Ground-state bootstrap of three coupled Kerr oscillators

Bosonic modes a, b and c have, with no cut-off on the number of quanta,
  H = a†²a² − a†a + b†²b² − b†b + c†²c² − c†c − 0.5(a†²b + b†a²) − 0.5(b†²c + c†b²).
Bound its lowest eigenvalue E₀ on both sides.

Bounds, including derived ones, are rounded outwards (lower ones down, upper ones up). Widths, growth factors and percentages come from the printed numbers, and keep two significant digits.

H conserves a†a + 2b†b + 4c†c. Means are taken in a ground state, averaged over all phase rotations that fix H and complex conjugation, so they are real. The equations of motion are
  [a, H] = 2a†a² − a†b − a
  [b, H] = 2b†b² − 0.5a² − b†c − b
  [c, H] = 2c†c² − 0.5b² − c
Stationarity, ⟨[O, H]⟩ = 0, gives
  O = b†a²: 4⟨a†b†a³⟩ − 2⟨b†²a²b⟩ + 0.5⟨a†²a²⟩ + ⟨c†a²b⟩ − 2⟨a†b†ab⟩ + ⟨b†a²⟩ − ⟨b†b⟩ = 0
  O = c†b²: 4⟨b†c†b³⟩ − 2⟨c†²b²c⟩ − ⟨c†a²b⟩ + 0.5⟨b†²b²⟩ − 2⟨b†c†bc⟩ + ⟨c†b²⟩ − ⟨c†c⟩ = 0
No operator lowers the ground energy, so ⟨O†[H, O]⟩ ≥ 0:
  O = a: −2⟨a†²a²⟩ + ⟨b†a²⟩ + ⟨a†a⟩ ≥ 0
  O = a†: 2⟨a†²a²⟩ − ⟨b†a²⟩ + 3⟨a†a⟩ − 1 ≥ 0
  O = b: −2⟨b†²b²⟩ + 0.5⟨b†a²⟩ + ⟨c†b²⟩ + ⟨b†b⟩ ≥ 0
  O = b†: 2⟨b†²b²⟩ − 0.5⟨b†a²⟩ − ⟨c†b²⟩ + 3⟨b†b⟩ − 1 ≥ 0
  O = a†a: 2⟨b†a²⟩ ≥ 0
  O = a†b: 2⟨a†²b†a²b⟩ − 2⟨a†b†²ab²⟩ + 0.5⟨a†b†a³⟩ − ⟨b†²a²b⟩ + ⟨a†c†ab²⟩ + 4⟨a†b†ab⟩ − 2⟨b†²b²⟩ + 0.5⟨b†a²⟩ + ⟨c†b²⟩ ≥ 0

A product of two consecutive integers is nonnegative, so it may be subtracted:
  H − 0.458(a†a − 1)(a†a − 2) − 0.021(a†a − 2)(a†a − 3) − 0.54(b†b − 1)(b†b − 2) − 0.1(b†b − 2)(b†b − 3) − 0.7(c†c − 1)(c†c − 2) = 0.521a†²a² + 0.36b†²b² + 0.3c†²c² − 0.5(a†²b + b†a²) − 0.5(b†²c + c†b²) + 0.48b†b + 0.4c†c − 4.122
This equals −4.5 + Σ v†Gv, where the positive pivots of G's Gaussian elimination show that it is a sum of squares:
  v = (c†c, 1), G = [0.3, −0.3; −0.3, 0.378], pivots ≈ 0.30, 0.078
    v†Gv = 0.3c†²c² − 0.3c†c + 0.378
  v = (a², b), G = [0.521, −0.5; −0.5, 0.48], pivots ≈ 0.52, 1.5×10⁻⁴
    v†Gv = 0.521a†²a² − 0.5(a†²b + b†a²) + 0.48b†b
  v = (b², c), G = [0.36, −0.5; −0.5, 0.7], pivots ≈ 0.36, 0.0056
    v†Gv = 0.36b†²b² − 0.5(b†²c + c†b²) + 0.7c†c
So E₀ ≥ −4.5. With squares only, the optimum has ⟨(c†c − 1)(c†c − 2)⟩ = −0.20, which no whole number of quanta allows. Imposing the sign of such products, near the mean numbers that diagonalization gives for the Kerr modes and their total, closes 20% of its distance from the best upper bound found below.

By themselves, squares O†O with O above degree 2 add nothing, since their leading terms can't cancel. They count in the rows that impose both ⟨O†O⟩ ≥ 0 and ⟨O†[H, O]⟩ ≥ 0, which do not use the products. The table has the least and greatest ⟨H⟩ that the constraints allow, for all O up to a degree, from exactly checked semidefinite duals. The width between them is relative to 1.52, the best upper bound's gain over the best coherent state, whose energy is about −2.092.

constraints | free moments | lower | upper | width | seconds
squares only | 12 | −4.62 | none | — | 0.1
squares and such products | 12 | −4.42 | none | — | 0.2
both, degree 2 | 25 | −4.62 | −0.44 | 2.8 | 0.3
both, degree 3 | 63 | −3.83 | −1.82 | 1.3 | 1
both, degree 4 | 122 | −3.60953 | −3.15 | 0.30 | 6
both, degree 5 | 208 | −3.60904470 | −3.60904469 | 6.6×10⁻⁹ | 67

A trial state with 18 oscillator states a mode gives E₀ ≤ −3.60904469. With constraints left out at degree 4, each bound's distance from the opposite end of the best interval, [−3.60904470, −3.60904469], grows by the factor in brackets:

restriction | lower | upper
O above degree 2 only annihilates | −4.62 (×2100) | −0.50 (×6.8)
O above degree 2 has at most one creation operator | −3.78 (×350) | −1.12 (×5.4)
no O above degree 2 mixes modes | −4.04 (×890) | −1.56 (×4.5)
⟨O†[H, O]⟩ ≥ 0 only to degree 3, stationarity kept | −3.6112 (×4.4) | −2.64 (×2.1)
⟨O†O⟩ only to degree 3 | −3.80 (×390) | −2.51 (×2.4)

With ⟨H⟩ at most the trial state's energy, the constraints bound other means, beside uncertified values.

mean of | certified at degree 4 | an optimum with squares only
a†a | [1.122, 1.138] | 1.74
b†b | [1.086, 1.116] | 1.82
c†c | [0.9258, 0.9345] | 1.27
a†²a² | [0.371, 0.409] | 1.28
a†b†ab | [1.139, 1.188] | 3.16

The best coherent state, rounded to a = 1, b = 1.1 + 0.1i and c = 0.9 + 0.1i, gives E₀ ≤ −2.081. On the Fock states |1, 1, 1⟩, |1, 3, 0⟩, |3, 0, 1⟩, |3, 2, 0⟩, |5, 1, 0⟩,
  H = [−3, −0.5√6, −0.5√6, 0, 0; −0.5√6, 2, 0, −1.5√2, 0; −0.5√6, 0, 2, −0.5√2, 0; 0, −1.5√2, −0.5√2, 3, −√10; 0, 0, 0, −√10, 14],
and the vector (1, 0.26, 0.23, 0.12, 0.02) gives E₀ ≤ −3.60876. The ratio ⟨a†²a²⟩/⟨a†a⟩² is in [0.286, 0.325], so the number distribution is narrower than Poisson's. The covariance of a†a and b†b is negative, in [−0.14, −0.03].